NeHe¹⁰⁺ at a bond length of 0.25: a two-sided bound from Temple's inequality, with a James–Coolidge function

Electrons 1 and 2 move around two fixed nuclei on the z axis: A, of charge 10, at z = −0.125, and B, of charge 2, at z = 0.125. Electron 1's distances from them are a₁ and b₁, electron 2's are a₂ and b₂, u is the distance between the electrons, and ∇ acts on the coordinates of both. E is the ground-state energy. In atomic units, without the constant Coulomb energy between A and B,
  H = −∇²/2 + V, with V = −10/a₁ − 10/a₂ − 2/b₁ − 2/b₂ + 1/u.
The task is to bound E from both sides, without a basis set. Proved bounds are rounded outwards at each step, starting from unrounded values, and the window comes from the printed bounds.

Use the prolate spheroidal coordinates λ₁ = (a₁ + b₁)/0.25 and μ₁ = (a₁ − b₁)/0.25, let p₁ = λ₁² − μ₁², and likewise for electron 2, so that V = 1/u − 96λ₁/p₁ − 96λ₂/p₂ + 64μ₁/p₁ + 64μ₂/p₂. The ground state is unique and positive, so it is a function of λ₁, μ₁, λ₂, μ₂ and u that is symmetric in 1 and 2. With Δ = ∇²,
  |∇λ₁|² = 64(λ₁² − 1)/p₁, |∇μ₁|² = 64(1 − μ₁²)/p₁, |∇u|² = 2, Δλ₁ = 128λ₁/p₁, Δμ₁ = −128μ₁/p₁, Δu = 4/u,
  ∇λ₁·∇u = (λ₁(p₁ − λ₂² − μ₂² + 64u²) + 2λ₂μ₁μ₂)/(2up₁),
  ∇μ₁·∇u = −(μ₁(−p₁ − λ₂² − μ₂² + 64u²) + 2λ₁λ₂μ₂)/(2up₁),
and likewise with 1 and 2 exchanged. The other products of gradients are 0.

Let E₁ be the next level among states of this form. On these states (H − E)(H − E₁) ≥ 0, as no level lies between. For a trial state with mean ⟨H⟩ < E₁ and variance σ² = ⟨H²⟩ − ⟨H⟩², that gives
  ⟨H⟩ − σ²/(E₁ − ⟨H⟩) ≤ E ≤ ⟨H⟩ (Temple's inequality).
E₁ may be replaced by a proved lower bound that is still above ⟨H⟩, but not by a variational estimate, which is too high. So first bound E₁ from below.

Leaving out the repulsion can only lower each level, and leaves sums of two orbital energies. The two orbitals have opposite angular momenta about the axis, and a larger angular momentum costs more. The lowest such state of this form is 1σ², and every other is at least as high as 1σ2σ or 1π².

To bound the orbital energies from below, let T = (k² − ∇²)/2 for one electron, and let −U be its attraction to the nuclei. By the Birman–Schwinger principle, it has as many levels below −k²/2 as kT⁻¹U has eigenvalues above k. For one nucleus of charge Z, that operator's eigenvalues are Z/n, and its eigenfunctions are the Sturmians of shell n, which are hydrogen-like orbitals that all have the exponent k. Keep the shells n ≤ N on each nucleus, and raise its other eigenvalues to Z/(N + 1). The result is the constant 12/(N + 1) plus an operator of finite rank, whose eigenvalues come from the Sturmians' overlaps, such as (1 + kR) exp(−kR) for two 1s Sturmians a distance R apart. Solving for k, separately for each parity in x and y, gives these lower bounds:
  orbital | N = 1 | N = 2 | N = 3
  1σ | −61.28 | −59.19 | −58.54
  2σ | −22.51 | −20.08 | −19.76
  1π | −18.01 | −17.19 | −17.09
Those for N = 3 were verified in interval arithmetic. They give −78.30 for 1σ2σ and −34.18 for 1π², which proves E₁ ≥ −78.3.

Now take ψ = P exp(−S), with P a polynomial and S = α(λ₁ + λ₂) + β(μ₁ + μ₂). Then
  Hψ = (WP + ∇S·∇P − ΔP/2) exp(−S), with W = V + ΔS/2 − |∇S|²/2.
If every term of P has a factor 1 + u/2 or u², the pole 1/u cancels. The variance is the mean square of Hψ/ψ − ⟨H⟩, the deviation of the local energy. The tables of regions show where that is large, but do not steer the search. Each round screens the unused terms in a fixed list of 46, with rough integrals and exponents. It shortlists the three that look best and, at random, up to three that look poorer, optimizes these more accurately, and keeps whichever gives the least σ². From round 4 on, it also keeps the runner-up, not counting near-ties, if that cuts σ² by a further 12% or so. For each state that is kept, P is optimized again after S is rounded. These rounds are only computed, and the last state is then treated rigorously.

Start with S = 1.3(λ₁ + λ₂) + 1.18(μ₁ + μ₂) and P = 1 + u/2.
Then ⟨H⟩ ≈ −109.73 and σ² ≈ 19. Temple's correction is about 19/31 ≈ 0.61.

Round 1. Of five regions, which may overlap, these have the largest shares of the variance:
  region | probability | share of σ² | mean deviation there
  an electron within 0.05 of a nucleus | 15% | 49% | −1
  μ₁μ₂ > 0.4 | 37% | 23% | within ±0.05
  μ₁μ₂ < −0.4 | 3% | 32% | −9
With the parameters that minimize σ² for each shortlisted term:
  term | its coefficient | ⟨H⟩ | σ²
  (1 + u/2)(μ₁² + μ₂²) | 0.077 | −109.82 | 7.22
  (1 + u/2)(λ₁μ₂² + λ₂μ₁²) | 0.029 | −109.81 | 10.2
  (1 + u/2)(μ₁²μ₂ + μ₁μ₂²) | −0.029 | −109.76 | 15.7
  u³(λ₁μ₂ + λ₂μ₁) | 0.14 | −109.73 | 18.0
  (1 + u/2)(λ₁μ₁² + λ₂μ₂²) | 0.050 | −109.79 | 11.1
  λ₁λ₂(1 + u/2) | no gain (meaning under about 1%)
Keep (1 + u/2)(μ₁² + μ₂²). Rounded, S = 1.3(λ₁ + λ₂) + 1.08(μ₁ + μ₂) and P = (1 + u/2)(1 + 0.08(μ₁² + μ₂²)).
Then ⟨H⟩ ≈ −109.82 and σ² ≈ 7.4. Temple's correction is about 7.4/32 ≈ 0.23.

Round 2. Of five regions, which may overlap, these have the largest shares of the variance:
  region | probability | share of σ² | mean deviation there
  u < 0.1 | 11% | 21% | −2.7
  an electron within 0.05 of a nucleus | 15% | 32% | −0.2
  μ₁μ₂ > 0.4 | 35% | 32% | −0.6
With the parameters that minimize σ² for each shortlisted term:
  term | its coefficient | ⟨H⟩ | σ²
  u²(λ₁ + λ₂) | −0.10 | −109.83 | 4.74
  u²(μ₁ + μ₂) | 0.37 | −109.83 | 4.29
  u²(λ₁λ₂μ₁ + λ₁λ₂μ₂) | 0.041 | −109.83 | 6.40
  u³(λ₁μ₁ + λ₂μ₂) | 0.21 | −109.83 | 6.29
  u² | −0.60 | −109.84 | 3.17
Keep u². Rounded, S = 1.29(λ₁ + λ₂) + 1.07(μ₁ + μ₂) and P = (1 + u/2)(1 + 0.08(μ₁² + μ₂²)) − 0.6u².
Then ⟨H⟩ ≈ −109.84 and σ² ≈ 3.3. Temple's correction is about 3.3/32 ≈ 0.10.

Round 3. Of five regions, which may overlap, these have the largest shares of the variance:
  region | probability | share of σ² | mean deviation there
  an electron within 0.05 of a nucleus | 15% | 40% | −0.7
  μ₁μ₂ > 0.4 | 36% | 21% | −0.1
  μ₁μ₂ < −0.4 | 3% | 25% | −3
With the parameters that minimize σ² for each shortlisted term:
  term | its coefficient | ⟨H⟩ | σ²
  (1 + u/2)(μ₁³ + μ₂³) | 0.023 | −109.84 | 1.87
  (1 + u/2)(λ₁μ₁μ₂ + λ₂μ₁μ₂) | no gain
  u³ | 0.80 | −109.84 | 2.63
  u²(μ₁³ + μ₂³) | 0.15 | −109.84 | 2.50
Keep (1 + u/2)(μ₁³ + μ₂³). Rounded, S = 1.29(λ₁ + λ₂) + 1.08(μ₁ + μ₂) and P = (1 + u/2)(1 + 0.106(μ₁² + μ₂²) + 0.024(μ₁³ + μ₂³)) − 0.6u².
Then ⟨H⟩ ≈ −109.84 and σ² ≈ 1.9. Temple's correction is about 1.9/32 ≈ 0.059.

Round 4. Of five regions, which may overlap, these have the largest shares of the variance:
  region | probability | share of σ² | mean deviation there
  u < 0.1 | 11% | 18% | −0.6
  an electron within 0.05 of a nucleus | 15% | 29% | 0.1
  μ₁μ₂ > 0.4 | 36% | 42% | 0.5
With the parameters that minimize σ² for each shortlisted term:
  term | its coefficient | ⟨H⟩ | σ²
  u⁴ | 0.62 | −109.85 | 1.58
  u²(μ₁² + μ₂²) | −0.076 | −109.84 | 1.76
  u³ | 0.73 | −109.85 | 1.42
  u³(λ₁ + λ₂) | 0.075 | −109.85 | 1.58
Keep u³. Rounded, S = 1.286(λ₁ + λ₂) + 1.076(μ₁ + μ₂) and P = (1 + u/2)(1 + 0.107(μ₁² + μ₂²) + 0.022(μ₁³ + μ₂³)) − 0.9u² + 0.7u³.
Then ⟨H⟩ ≈ −109.85 and σ² ≈ 1.4. Temple's correction is about 1.4/32 ≈ 0.044.

Round 5. Of five regions, which may overlap, these have the largest shares of the variance:
  region | probability | share of σ² | mean deviation there
  u < 0.1 | 11% | 16% | within ±0.05
  an electron within 0.05 of a nucleus | 15% | 33% | −0.1
  μ₁μ₂ > 0.4 | 36% | 42% | 0.5
With the parameters that minimize σ² for each shortlisted term:
  term | its coefficient | ⟨H⟩ | σ²
  (1 + u/2)(λ₁²μ₁ + λ₂²μ₂) | 0.0036 | −109.85 | 1.28
  (1 + u/2)(λ₁μ₁ + λ₂μ₂) | 0.019 | −109.85 | 1.09
  (1 + u/2)(μ₁ + μ₂) | 0.056 | −109.85 | 1.37
  (1 + u/2)(λ₁μ₁² + λ₂μ₂²) | −0.016 | −109.85 | 1.14
Keep (1 + u/2)(λ₁μ₁ + λ₂μ₂). Rounded, S = 1.274(λ₁ + λ₂) + 1.091(μ₁ + μ₂) and P = (1 + u/2)(1 + 0.11(μ₁² + μ₂²) + 0.026(μ₁³ + μ₂³) + 0.02(λ₁μ₁ + λ₂μ₂)) − 0.9u² + 0.7u³.
Then ⟨H⟩ ≈ −109.85 and σ² ≈ 1.1. Temple's correction is about 1.1/32 ≈ 0.034.

Round 6. With the parameters that minimize σ² for each shortlisted term:
  term | its coefficient | ⟨H⟩ | σ²
  u²(λ₁λ₂μ₁ + λ₁λ₂μ₂) | no gain
  u⁴ | −0.98 | −109.85 | 1.00
  u²(μ₁³ + μ₂³) | 0.045 | −109.85 | 1.03
  (1 + u/2)(λ₁μ₁μ₂ + λ₂μ₁μ₂) | no gain
  (1 + u/2)(λ₁μ₂ + λ₂μ₁) | −0.0037 | −109.85 | 1.04
  u²(λ₁²μ₁ + λ₂²μ₂) | −0.0045 | −109.85 | 1.07
Keep u⁴. Rounded, S = 1.274(λ₁ + λ₂) + 1.091(μ₁ + μ₂) and P = (1 + u/2)(1 + 0.11(μ₁² + μ₂²) + 0.026(μ₁³ + μ₂³) + 0.019(λ₁μ₁ + λ₂μ₂)) − 1.1u² + 1.5u³ − 0.98u⁴.
Then ⟨H⟩ ≈ −109.85 and σ² ≈ 1.0. Temple's correction is about 1.0/32 ≈ 0.031.

Round 7. Of five regions, which may overlap, these have the largest shares of the variance:
  region | probability | share of σ² | mean deviation there
  u < 0.1 | 11% | 20% | 0.4
  an electron within 0.05 of a nucleus | 15% | 40% | 0.1
  μ₁μ₂ > 0.4 | 36% | 45% | 0.3
With the parameters that minimize σ² for each shortlisted term:
  term | its coefficient | ⟨H⟩ | σ²
  (1 + u/2)(λ₁μ₂ + λ₂μ₁) | −0.0047 | −109.851 | 0.948
  u²(λ₁² + λ₂²) | no gain
  u³(λ₁μ₁ + λ₂μ₂) | −0.028 | −109.851 | 0.990
Two more, within 2% of the best, are left out of the table.
Keep (1 + u/2)(λ₁μ₂ + λ₂μ₁). Rounded, S = 1.28(λ₁ + λ₂) + 1.08(μ₁ + μ₂) and P = (1 + u/2)(1 + 0.11(μ₁² + μ₂²) + 0.025(μ₁³ + μ₂³) + 0.016(λ₁μ₁ + λ₂μ₂) − 0.005(λ₁μ₂ + λ₂μ₁)) − 1.1u² + 1.7u³ − u⁴.
Then ⟨H⟩ ≈ −109.851 and σ² ≈ 0.98. Temple's correction is about 0.98/32 ≈ 0.031.

Round 8. With the parameters that minimize σ² for each shortlisted term:
  term | its coefficient | ⟨H⟩ | σ²
  (1 + u/2)(λ₁²μ₁ + λ₂²μ₂) | −0.0027 | −109.851 | 0.922
  μ₁μ₂(1 + u/2) | no gain
  u²(μ₁³ + μ₂³) | 0.10 | −109.851 | 0.775
  u²(λ₁μ₂² + λ₂μ₁²) | −0.026 | −109.851 | 0.854
  u²(μ₁² + μ₂²) | −0.089 | −109.851 | 0.836
Keep u²(μ₁³ + μ₂³). Rounded, S = 1.28(λ₁ + λ₂) + 1.07(μ₁ + μ₂) and P = (1 + u/2)(1 + 0.11(μ₁² + μ₂²) + 0.02(μ₁³ + μ₂³) + 0.017(λ₁μ₁ + λ₂μ₂) − 0.01(λ₁μ₂ + λ₂μ₁)) − 1.05u² + 1.7u³ − 1.1u⁴ + 0.1u²(μ₁³ + μ₂³).
Then ⟨H⟩ ≈ −109.851 and σ² ≈ 0.79. Temple's correction is about 0.79/32 ≈ 0.025.

Round 9. Of five regions, which may overlap, these have the largest shares of the variance:
  region | probability | share of σ² | mean deviation there
  u < 0.1 | 11% | 21% | 0.1
  an electron within 0.05 of a nucleus | 15% | 34% | within ±0.05
  μ₁μ₂ > 0.4 | 35% | 38% | 0.2
With the parameters that minimize σ² for each shortlisted term:
  term | its coefficient | ⟨H⟩ | σ²
  μ₁μ₂u² | −0.042 | −109.851 | 0.767
  (1 + u/2)(λ₁μ₁μ₂ + λ₂μ₁μ₂) | −0.0015 | −109.851 | 0.766
  λ₁λ₂(1 + u/2) | −0.0041 | −109.852 | 0.726
Two more, within 2% of the best, are left out of the table.
Keep λ₁λ₂(1 + u/2). Rounded, S = 1.275(λ₁ + λ₂) + 1.073(μ₁ + μ₂) and P = (1 + u/2)(1 + 0.106(μ₁² + μ₂²) + 0.02(μ₁³ + μ₂³) + 0.015(λ₁μ₁ + λ₂μ₂) − 0.009(λ₁μ₂ + λ₂μ₁) − 0.004λ₁λ₂) − u² + 1.7u³ − 1.1u⁴ + 0.1u²(μ₁³ + μ₂³).
Then ⟨H⟩ ≈ −109.852 and σ² ≈ 0.75. Temple's correction is about 0.75/32 ≈ 0.023.

Round 10. With the parameters that minimize σ² for each shortlisted term:
  term | its coefficient | ⟨H⟩ | σ²
  u³(μ₁³ + μ₂³) | −0.26 | −109.852 | 0.678
  u²(μ₁² + μ₂²) | −0.037 | −109.852 | 0.716
  (1 + u/2)(λ₁μ₂² + λ₂μ₁²) | no gain
  u²(λ₁μ₂² + λ₂μ₁²) | no gain
Two more, within 2% of the best, are left out of the table.
Keep u³(μ₁³ + μ₂³). Rounded, S = 1.275(λ₁ + λ₂) + 1.071(μ₁ + μ₂) and P = (1 + u/2)(1 + 0.106(μ₁² + μ₂²) + 0.018(μ₁³ + μ₂³) + 0.015(λ₁μ₁ + λ₂μ₂) − 0.01(λ₁μ₂ + λ₂μ₁) − 0.004λ₁λ₂) − u² + 1.5u³ − u⁴ + 0.22u²(μ₁³ + μ₂³) − 0.3u³(μ₁³ + μ₂³).
Then ⟨H⟩ ≈ −109.852 and σ² ≈ 0.70. Temple's correction is about 0.70/32 ≈ 0.022.

Round 11. Of five regions, which may overlap, these have the largest shares of the variance:
  region | probability | share of σ² | mean deviation there
  u < 0.1 | 11% | 23% | 0.2
  an electron within 0.05 of a nucleus | 15% | 39% | within ±0.05
  μ₁μ₂ > 0.4 | 36% | 41% | 0.2
With the parameters that minimize σ² for each shortlisted term:
  term | its coefficient | ⟨H⟩ | σ²
  u⁴(μ₁ + μ₂) | no gain
  u²(λ₁ + λ₂) | 0.059 | −109.852 | 0.640
Two more, within 2% of the best, are left out of the table.
Keep u²(λ₁ + λ₂). Rounded, S = 1.27(λ₁ + λ₂) + 1.07(μ₁ + μ₂) and P = (1 + u/2)(1 + 0.107(μ₁² + μ₂²) + 0.017(μ₁³ + μ₂³) + 0.015(λ₁μ₁ + λ₂μ₂) − 0.01(λ₁μ₂ + λ₂μ₁) − 0.008λ₁λ₂) − 1.1u² + 1.3u³ − 1.1u⁴ + 0.23u²(μ₁³ + μ₂³) − 0.27u³(μ₁³ + μ₂³) + 0.06u²(λ₁ + λ₂).
Then ⟨H⟩ ≈ −109.852 and σ² ≈ 0.66. Temple's correction is about 0.66/32 ≈ 0.021.
One more round still finds a gain, but only 11 rounds were planned, so stop here.

For the last state kept, Neumann's expansion of 1/u reduces the integrals to one dimension, where they were enclosed in interval arithmetic. One term of (Hψ)² has a factor 1/u², which that expansion can't treat. It is the square of a vector's component along the line between the electrons, and where they are close it was bounded by the whole vector's square, which adds a little to the variance. The result is ⟨H⟩ ≈ −109.85199 and σ² ≤ 0.664. Temple's correction is at most 0.664/31.5 ≤ 0.0211, which proves −109.8731 ≤ E ≤ −109.8519, a window of 0.021.